How a potential on C4 polarizes the rest of 1,2-azaborine

1,2-Azaborine, C₄H₆BN, is the planar ring NH–BH–CH–CH–CH–CH, numbered 1 to 6 in that order. The ring atoms lie on a circle in the yz plane, with z pointing from its centre to N1 and numbers increasing from +z towards +y, and outside bonds are radial. It has N1–B2 = 1.44, B2–C3 = 1.52, C3–C4 = 1.38, C4–C5 = 1.42, C5–C6 = 1.37, C6–N1 = 1.36, N–H = 1.01, B–H = 1.19 and C–H = 1.09 Å. Ĥ is the Coulomb Hamiltonian of 6 π electrons (36 more are frozen) in 6 orbitals: π₁² π₂² π₃² of Hartree–Fock (RHF) in cc-pVDZ, and the 3 virtual π combinations closest to the STO-3G space. Its rounded integrals define a finite-basis problem, not the continuum one. Energies are in Eh, with totals counted from E(RHF) = −234.153 Eh. The Fock levels are π₁ −0.533 (47% on N1), π₂ −0.390 (36% on C4), π₃ −0.299 (30% on C3), π₄ 0.212 (30% on C4), π₅ 0.279 (42% on B2) and π₆ 0.458. Percentages are uncertified weights of orbitals on atoms and, below, of vectors in excitations i → a of the RHF determinant (only the largest are listed).

ψ is the lowest of 175 ¹A′ states (in Cs), with energy E₀. Let O_b be the number of π electrons on atom b, in Löwdin-orthogonalized projections of the valence STO-3G functions. Adding −εO_a to Ĥ, where a is C4, changes ⟨O_b⟩ by εR_b to first order. Bound R_b, first when b is B2. Bounds are rounded outwards. Widths are taken from the printed bounds; other table entries, intermediate steps and diagnostics use unrounded values.

As an exception, the self-response's ratio to the uncoupled one comes from the printed numbers. Its range is rounded outwards.

R_b = 2⟨f|K⁻¹|g⟩, where K = Ĥ − E₀, and f and g are the parts of O_aψ and O_bψ orthogonal to ψ. An untimed diagonalization, then verified, supplies ψ and the gap in K ⪰ Δ for each symmetry in which f has a part:
symmetry | states | lowest state | Δ | f consists of | ‖f‖ | ‖g‖ | ⟨f, g⟩
¹A′ | 174 | 57% π₃ → π₄ | 0.269 | 39% π₂ → π₄ and 29% π₂ → π₆ | 0.6048 | 0.5646 | −0.0067

For any x and y, with residuals r = f − Kx and s = g − Ky, J = ⟨f, y⟩ + ⟨x, s⟩ is off by ⟨r|K⁻¹|s⟩. As ‖2K⁻¹ − 1/Δ‖ ≤ 1/Δ, R_b lies in 2J + (⟨r, s⟩ ± ‖r‖‖s‖)/Δ (Barnsley–Robinson). With x = y = 0 this is (−0.006658 ± 0.6048×0.5646)/0.269 ≈ [−1.30, 1.25]. Taking x = f/ω, with f's mean excitation energy ω = 0.510, and y likewise, gives −0.0488 + (0.004166 ± 0.1433×0.1793)/0.269 ≈ [−0.13, 0.07]. Later rows make J stationary in larger spaces: the span of O_cψ over all atoms c, or excitations of the determinant. Widths are relative to the uncertified R_b = −0.0414.
x and y | dimension | ms | 2J | centre shift | ± | R_b | relative width | R_a
x = y = 0 | 0 | 0.6 | 0 | −0.025 | 1.269 | [−1.30, 1.25] | 6160% | [0.00, 2.72]
x ∝ f, y ∝ g | 1 | 0.7 | −0.049 | 0.015 | 0.096 | [−0.13, 0.07] | 483% | [1.43, 1.59]
span of all O_cψ | 5 | 1 | −0.057 | 0.021 | 0.086 | [−0.13, 0.06] | 459% | [1.44, 1.58]
singles | 9 | 0.9 | −0.016 | −0.048 | 0.497 | [−0.57, 0.44] | 2440% | [1.31, 2.12]
up to doubles | 54 | 0.9 | −0.029 | −0.019 | 0.314 | [−0.37, 0.27] | 1550% | [1.39, 1.95]
up to triples | 119 | 1 | −0.041 | −0.0021 | 0.0253 | [−0.069, −0.017] | 126% | [1.508, 1.535]
up to quadruples | 164 | 2 | −0.04142 | −0.00007 | 0.00488 | [−0.0464, −0.0366] | 24% | [1.5118, 1.5175]
up to quintuples | 173 | 3 | −0.041457 | 0.000058 | 0.000058 | [−0.04146, −0.04134] | 0.29% | [1.512446, 1.512460]

2J is no bound off the diagonal: it is too high in the row 'singles' and too low in 'x ∝ f, y ∝ g'. The 5 vectors made from the correlated ψ give an interval 3.4 times narrower than the 54 excitations of the determinant.

For all atoms, beside the uncertified sum over uncoupled RHF orbitals:
b | bonds from C4 | ⟨f, g⟩ | uncoupled | x ∝ f, y ∝ g | span of all O_cψ | up to quintuples | first of all the trial spaces to fix the sign
C4 | 0 | 0.3658 | 1.445 | [1.43, 1.59] | [1.44, 1.58] | [1.512446, 1.512460] | x ∝ f, y ∝ g
C3 | 1 | −0.2333 | −0.954 | [−1.04, −0.88] | [−1.03, −0.89] | [−0.965311, −0.965301] | x ∝ f, y ∝ g
C5 | 1 | −0.1168 | −0.270 | [−0.54, −0.38] | [−0.53, −0.38] | [−0.459669, −0.459649] | x ∝ f, y ∝ g
B2 | 2 | −0.0067 | −0.122 | [−0.13, 0.07] | [−0.13, 0.06] | [−0.04146, −0.04134] | up to triples
C6 | 2 | 0.0073 | 0.018 | [0.01, 0.17] | [0.02, 0.17] | [0.101927, 0.101930] | x ∝ f, y ∝ g
N1 | 3 | −0.0165 | −0.117 | [−0.24, −0.06] | [−0.24, −0.07] | [−0.14808, −0.14795] | x ∝ f, y ∝ g

Alternation of the sign with the number of bonds provably fails at B2. By the best bounds on R_a, the self-response is 1.04 to 1.05 times the uncoupled one.